Intermediate Hamiltonians for a spiked oscillator

In the continuum in three dimensions, H = −∇² + V(r) (ħ = 1, mass ½), with V(r) = r² + 10/r⁶. Bound the lowest level E with ℓ = 2 and with ℓ = 3, by splitting off a solvable harmonic Hamiltonian H₀ and projecting the rest on N functions. Errors, in brackets, are relative to the kinetic energy.

Bounds are rounded outwards (lower ones down, upper ones up). Errors come from the printed numbers.

Write H = H₀ + W with W > 0. By Cauchy–Schwarz, W ≥ Σ|i⟩(B⁻¹)ᵢⱼ⟨j| for any N functions, where Bᵢⱼ = ⟨i|1/W|j⟩. Bazley takes H₀'s lowest eigenstates, so the levels are bounded below by those of an N×N matrix, but capped at the first level of H₀ that is left out. Ritz's upper bound uses ⟨i|W|j⟩ in place of B⁻¹. Integrals and eigenvalues are enclosed in interval arithmetic, and errors are measured from the middle of a validated node count's interval. The tables give that matrix's lowest eigenvalue, the cap, and the resulting bounds.

For ℓ = 2, 7.83613 < E < 7.83614, with a kinetic energy near 2.98, and the next level is between 12.2988 and 12.2989, with a kinetic energy near 4.91. The base potential r² leaves W = 10/r⁶. H₀'s levels begin 7, 11 and 15, and its first two reduced radial functions are r³e^(−r²/2) and (1 − 2r²/7)r³e^(−r²/2). In the first, ⟨1/W⟩ = 693/80 = 8.6625, whose inverse 0.115440 replaces ⟨W⟩ = 16/3 ≈ 5.33333. For N = 2, with normalized functions, B ≈ [[8.66250, −13.8909], [−13.8909, 38.3625]] and B⁻¹ ≈ [[0.275280, 0.0996778], [0.0996778, 0.0621600]].
N | matrix's lowest | cap | lower | Ritz | lower, next level
1 | 7.115 | 11 | 7.11 (24%) | 12.34 (151%) | 11.00 (26%)
2 | 7.273 | 15 | 7.27 (19%) | 8.12 (9.5%) | 11.06 (25%)
3 | 7.427 | 19 | 7.42 (14%) | 7.920 (2.8%) | 11.22 (22%)
4 | 7.556 | 23 | 7.55 (9.6%) | 7.870 (1.1%) | 11.45 (17%)
6 | 7.719 | 31 | 7.71 (4.2%) | 7.859 (0.77%) | 11.89 (8.3%)

Lowering the base to r² − 6 makes W more nearly constant, but lowers the caps. In its lowest state, ⟨1/W⟩ ≈ 0.145394, whose inverse 6.87786 replaces ⟨W⟩ = 34/3 ≈ 11.3333. For N = 2, with normalized functions, B ≈ [[0.1453941, −0.02055773], [−0.02055773, 0.1408444]] and B⁻¹ ≈ [[7.02279, 1.02505], [1.02505, 7.24965]].
N | matrix's lowest | cap | lower | Ritz | lower, next level
1 | 7.8779 | 5 | 5.00 (95%) | 12.34 (151%) | 5.00 (149%)
2 | 7.7873 | 9 | 7.787 (1.6%) | 8.12 (9.5%) | 9.00 (67%)
3 | 7.7965 | 13 | 7.796 (1.3%) | 7.920 (2.8%) | 12.221 (1.6%)
4 | 7.8110 | 17 | 7.811 (0.84%) | 7.870 (1.1%) | 12.232 (1.4%)
6 | 7.82791 | 25 | 7.8279 (0.28%) | 7.859 (0.77%) | 12.274 (0.51%)
The cap sets the lower bound on E at N = 1.
The lowered base gives the better lower bound on E at N = 2, 3, 4 and 6.

For ℓ = 3, 9.40691 < E < 9.40692, with a kinetic energy near 4.11, and the next level is between 13.6901 and 13.6902, with a kinetic energy near 5.97. With the base r², H₀'s levels begin 9, 13 and 17, and its first two reduced radial functions are r⁴e^(−r²/2) and (1 − 2r²/9)r⁴e^(−r²/2). In the first, ⟨1/W⟩ = 1287/80 = 16.0875, whose inverse 0.0621601 replaces ⟨W⟩ = 16/21 ≈ 0.761905. For N = 2, with normalized functions, B ≈ [[16.08750, −22.75116], [−22.75116, 58.98750]] and B⁻¹ ≈ [[0.136752, 0.0527446], [0.0527446, 0.0372960]].
N | matrix's lowest | cap | lower | Ritz | lower, next level
1 | 9.062 | 13 | 9.06 (8.4%) | 9.77 (8.8%) | 13.00 (12%)
2 | 9.136 | 17 | 9.13 (6.7%) | 9.55 (3.5%) | 13.03 (11%)
3 | 9.203 | 21 | 9.20 (5.0%) | 9.472 (1.6%) | 13.11 (9.7%)
4 | 9.257 | 25 | 9.25 (3.8%) | 9.440 (0.80%) | 13.22 (7.9%)
6 | 9.3286 | 33 | 9.328 (1.9%) | 9.4149 (0.19%) | 13.41 (4.7%)

Lowering the base to r² − 6 makes W more nearly constant, but lowers the caps. In its lowest state, ⟨1/W⟩ ≈ 0.1563826, whose inverse 6.39457 replaces ⟨W⟩ = 142/21 ≈ 6.76190. For N = 2, with normalized functions, B ≈ [[0.1563826, −0.01080541], [−0.01080541, 0.1517157]] and B⁻¹ ≈ [[6.42620, 0.457683], [0.457683, 6.62387]].
N | matrix's lowest | cap | lower | Ritz | lower, next level
1 | 9.3946 | 7 | 7.00 (59%) | 9.77 (8.8%) | 7.00 (112%)
2 | 9.3769 | 11 | 9.376 (0.75%) | 9.55 (3.5%) | 11.00 (45%)
3 | 9.3810 | 15 | 9.381 (0.63%) | 9.472 (1.6%) | 13.621 (1.2%)
4 | 9.3877 | 19 | 9.387 (0.48%) | 9.440 (0.80%) | 13.629 (1.0%)
6 | 9.39778 | 27 | 9.3977 (0.22%) | 9.4149 (0.19%) | 13.658 (0.54%)
The cap sets the lower bound on E at N = 1.
The lowered base gives the better lower bound on E at N = 2, 3, 4 and 6.